Ising model on the compressed body-centred tetragonal lattice, with J₁, J₂, J₃, W₁, W₂ and h

The infinite compressed body-centred tetragonal lattice consists of the integer points (x, y, z) with all three coordinates even or all odd, with metric R² = 2x² + 2y² + z². Each site has a spin σ = ±1, and H = Σ J σᵢσⱼ + Σ W σᵢσⱼσₖ − Σ h σᵢ, counting each pair once, with couplings labelled by symmetry class. W₁ acts on every image of the triangle (0,0,0), (1,1,1), (0,0,2) (4 per site). W₂ acts on every image of the triangle (0,0,0), (2,0,0), (1,1,1) (8 per site).

class | R² | example | pairs per site
1 | 4 | (0,0,0) to (0,0,2) | 1
2 | 5 | (0,0,0) to (1,1,1) | 4
3 | 8 | (0,0,0) to (2,0,0) | 2

Bound the ground-state energy per site, E₀, for (J₁, J₂, J₃, W₁, W₂, h) = (10, −3, −4, 1, 1, 4), (3, 1, 3, −1, −1, 1) and (−10, 4, 2, −4, 1, 1).

With spatial averages M = ⟨σ⟩, C = ⟨σᵢσⱼ⟩ and T = ⟨σᵢσⱼσₖ⟩, the energy per site is E = J₁C₁ + 4J₂C₂ + 2J₃C₃ + 4W₁T₁ + 8W₂T₂ − hM. An inequality that holds in every state of a small cluster can be averaged over all the cluster's symmetry images. That makes it a linear constraint on these moments in any configuration, periodic or not. Below, a, b, c, … are the values on a cluster's sites, in order, and brackets give the classes of their pairs. Each step adds a constraint that the last optimum violates, and minimizes E again. The steps were picked from a wider search, with the final certificate known.

For (10, −3, −4, 1, 1, 4), E = −4M + 10C₁ − 12C₂ − 8C₃ + 4T₁ + 8T₂. Term by term, E ≥ −46 at the moments (M, C₁, C₂, C₃, T₁, T₂) = (1, −1, 1, 1, −1, −1).
On the pair a (0,0,0), b (0,0,2) [in class 1], L₁ = ⟨(1−a)(1−b)⟩ = 1 − 2M + C₁ ≥ 0. It was −2 at the last optimum; now linear programming gives E ≥ −42 at (0, −1, 1, 1, −1, −1).
On the triangle a (0,0,0), b (1,1,1), c (0,0,2) [ac in class 1; ab, bc in 2], ⟨(a−b+c)²⟩ = 3 + 2C₁ − 4C₂ ≥ 1, as the sum is odd, so L₂ = 1 + C₁ − 2C₂ ≥ 0. It was −2; now E ≥ −30 at (0, −1, 0, 1, −1, −1).
On (0,0,0), (2,0,0), (1,1,1) [ab in class 3; abc in T₂], ⟨(1−a)(1+b)(1−c) + (1+a)(1−b)(1−c)⟩ = 2 − 2M − 2C₃ + 2T₂, so L₃ = 1 − M − C₃ + T₂ ≥ 0. It was −1; now E ≥ −26 at (−1, −1, 0, 1, −1, −1).
On the sites of L₁, L₄ = ⟨(1+a)(1+b)⟩ = 1 + 2M + C₁ ≥ 0. It was −2; now E ≥ −22 at (0, −1, 0, 1, −1, 0).
On (0,0,0), (1,1,1), (0,0,2) [ac in 1; ab, bc in 2; abc in T₁], L₅ = ⟨(1−a)(1+b)(1−c)⟩ = 1 − M + C₁ − 2C₂ + T₁ ≥ 0. It was −1; now E ≥ −18 at (0, −1, 0, 1, 0, 0).
The certificate is E + 18 = 2L₂ + 8L₃ + 4L₄ + 4L₅, in which no term is negative. From above, a search of periodic cells suggests σ = −1 everywhere. Per cell 0 of 1, 0 of 4 and 0 of 2 pairs are antiparallel, and the moments are (−1, 1, 1, 1, −1, −1), so E₀ = −18.
Relative to the ordering energy (a uniformly random configuration’s energy minus this one’s), 18, the gap went 156%, 133%, 67%, 44%, 22%, 0, and dropping one constraint reopens it to 15% (L₂), 44% (L₃), 44% (L₄) or 22% (L₅).

For (3, 1, 3, −1, −1, 1), E = −M + 3C₁ + 4C₂ + 6C₃ − 4T₁ − 8T₂. With L₁ to L₅, E ≥ −25 at (0, −1, −1, −1, 1, 1).
On (0,0,0), (2,0,0), (1,1,1) [ac, bc in 2; ab in 3], (a+b+c)² ≥ 1 gives L₆ = 1 + 2C₂ + C₃ ≥ 0. It was −2; now E ≥ −21 at (0, −1, 0, −1, 1, 1).
On (0,0,0), (2,0,0), (1,1,1) [ac, bc in 2; ab in 3; abc in T₂], L₇ = ⟨(1+a)(1+b)(1−c)⟩ = 1 + M − 2C₂ + C₃ − T₂ ≥ 0. It was −1; now E ≥ −19 at (0, −1, −1/4, −1/2, 1, 1).
On the sites of L₂, (a+b+c)² ≥ 1 gives L₈ = 1 + C₁ + 2C₂ ≥ 0. It was −1/2; now E ≥ −92/5 at (1/5, −3/5, −1/5, −3/5, 1, 1).
On the sites of L₅, L₉ = ⟨(1−a)(1−b)(1−c)⟩ = 1 − 3M + C₁ + 2C₂ − T₁ ≥ 0. It was −8/5; now E ≥ −16 at (−1/3, −1/3, −1/3, −1/3, 1, 1).
On the tetrahedron a (1,1,−1), b (0,0,0), c (2,0,0), d (1,1,1), add these lines, whose means follow the arrows:
  −(b + c) → −2M
  2ad → 2C₁
  ab + ac + bd + cd → 4C₂
  −(abd + acd) → −2T₁
  −2(abc + bcd) → −4T₂
Over 2⁴ states the least sum is −2, so L₁₀ = 1 − M + C₁ + 2C₂ − T₁ − 2T₂ ≥ 0. It was −8/3; now E ≥ −10 at (1/3, 1, 0, −1, 1, 1/3).
On the sites of L₁₀, add:
  −(a + d) → −2M
  ab + ac + bd + cd → 4C₂
  2bc → 2C₃
  −2(abd + acd) → −4T₁
  −(abc + bcd) → −2T₂
Over 2⁴ states the least sum is −2, so L₁₁ = 1 − M + 2C₂ + C₃ − 2T₁ − T₂ ≥ 0. It was −8/3; now E ≥ −9 at (0, −1, 0, −1, 0, 0).
The certificate is E + 9 = (1/4)L₄ + (1/2)L₆ + (15/8)L₇ + (11/4)L₁₀ + (5/8)L₁₁ + 3(1 + C₃). Take σ = −1 only where x + y + z ≡ 0, 1 mod 4 (4-site cell). Per cell 4 of 4, 8 of 16 and 8 of 8 pairs are antiparallel, which matches the optimum, so E₀ = −9.
Relative to the ordering energy, 9, the gap went 178%, 133%, 111%, 104%, 78%, 11%, 0, and dropping one constraint reopens it to 11% (L₆), 43% (L₇), 33% (L₁₀) or 11% (L₁₁). Dropping just L₄ costs nothing. For general couplings the multipliers are (2J₁ − 4W₁ + 8W₂ − h)/4 on L₄, (4J₂ + 4W₁ − 2J₁ − 8W₂ − h)/2 on L₆, (4W₁ − 6J₁ − 40W₂ − 3h)/8 on L₇, (2J₁ + 4W₁ − 8W₂ + h)/4 on L₁₀, (8W₂ − 2J₁ − 20W₁ − h)/8 on L₁₁ and 2J₁ − 2J₂ + 2J₃ + 8W₂ + h on (1 + C₃). Varying h alone, the proof holds for −2 ≤ h ≤ 2.

For (−10, 4, 2, −4, 1, 1), E = −M − 10C₁ + 16C₂ + 4C₃ − 16T₁ + 8T₂. With L₁ to L₁₁, E ≥ −45 at (−1, 1, −1, 1, 1, −1).
On (0,0,0), (1,1,1), (0,0,2) [ac in class 1; abc in T₁], ⟨(1−a)(1+b)(1+c) + (1+a)(1+b)(1−c)⟩ = 2 + 2M − 2C₁ − 2T₁, so L₁₂ = 1 + M − C₁ − T₁ ≥ 0. It was −2; now E ≥ −91/3 at (1/3, 1, −1/3, −1/3, 1/3, −1).
On the tetrahedron a (0,0,0), b (2,0,0), c (1,−1,1), d (1,1,1) [ac, ad, bc, bd in 2; ab, cd in 3], ⟨(a+b+c+d−1)²⟩ = 5 − 8M + 8C₂ + 4C₃ ≥ 1, so L₁₃ = 1 − 2M + 2C₂ + C₃ ≥ 0. It was −2/3; now E ≥ −29 at (0, 1/2, −1/2, 0, 1/2, −1).
On the sites of L₇, L₁₄ = ⟨(1+a)(1+b)(1+c)⟩ = 1 + 3M + 2C₂ + C₃ + T₂ ≥ 0. It was −1; now E ≥ −139/5 at (1/5, 3/5, −1/5, −1/5, 3/5, −1).
On the tetrahedron a (0,0,0), b (2,0,0), c (1,−1,1), d (1,1,1), add:
  a + b + c + d → 4M
  2(ac + ad + bc + bd) → 8C₂
  2(ab + cd) → 4C₃
  3(abc + abd + acd + bcd) → 12T₂
Over 2⁴ states the least sum is −4, so L₁₅ = 1 + M + 2C₂ + C₃ + 3T₂ ≥ 0. It was −12/5; now E ≥ −23 at (1, 1, 1, −1, 1, −1).
On (0,0,0), (2,0,0) [in class 3], L₁₆ = ⟨(1−a)(1−b)⟩ = 1 − 2M + C₃ ≥ 0. It was −2; now E ≥ −45/2 at (1/2, 1, 0, 0, 1/2, −1/2).
The certificate is E + 45/2 = (5/4)L₃ + 3L₉ + 13L₁₂ + (11/4)L₁₃ + (9/4)L₁₅ + (1/4)L₁₆. Take σ = −1 only at (0,0,0), with periods (0,0,2), (2,2,0), (2,−2,0) (4-site cell). Per cell 0 of 4, 8 of 16 and 4 of 8 pairs are antiparallel, which matches the optimum, so E₀ = −45/2.
Relative to the ordering energy, 45/2, the gap went 100%, 35%, 29%, 24%, 2.2%, 0, and dropping one constraint reopens it to 32% (L₁₂), 24% (L₁₅) or 2.2% (L₁₆). Dropping just L₃, L₉ or L₁₃ costs nothing. The simpler choice of σ = −1 only where x ≡ 0 mod 2 (2-site cell) has moments (0, 1, −1, 1, 0, 0), so the certificate's nonzero term is L₁₆ = 2, and it lies (1/4)·2 = 1/2 above the lower bound.

The searches whose results were kept took 0.1 s, with candidate clusters and inequalities already listed.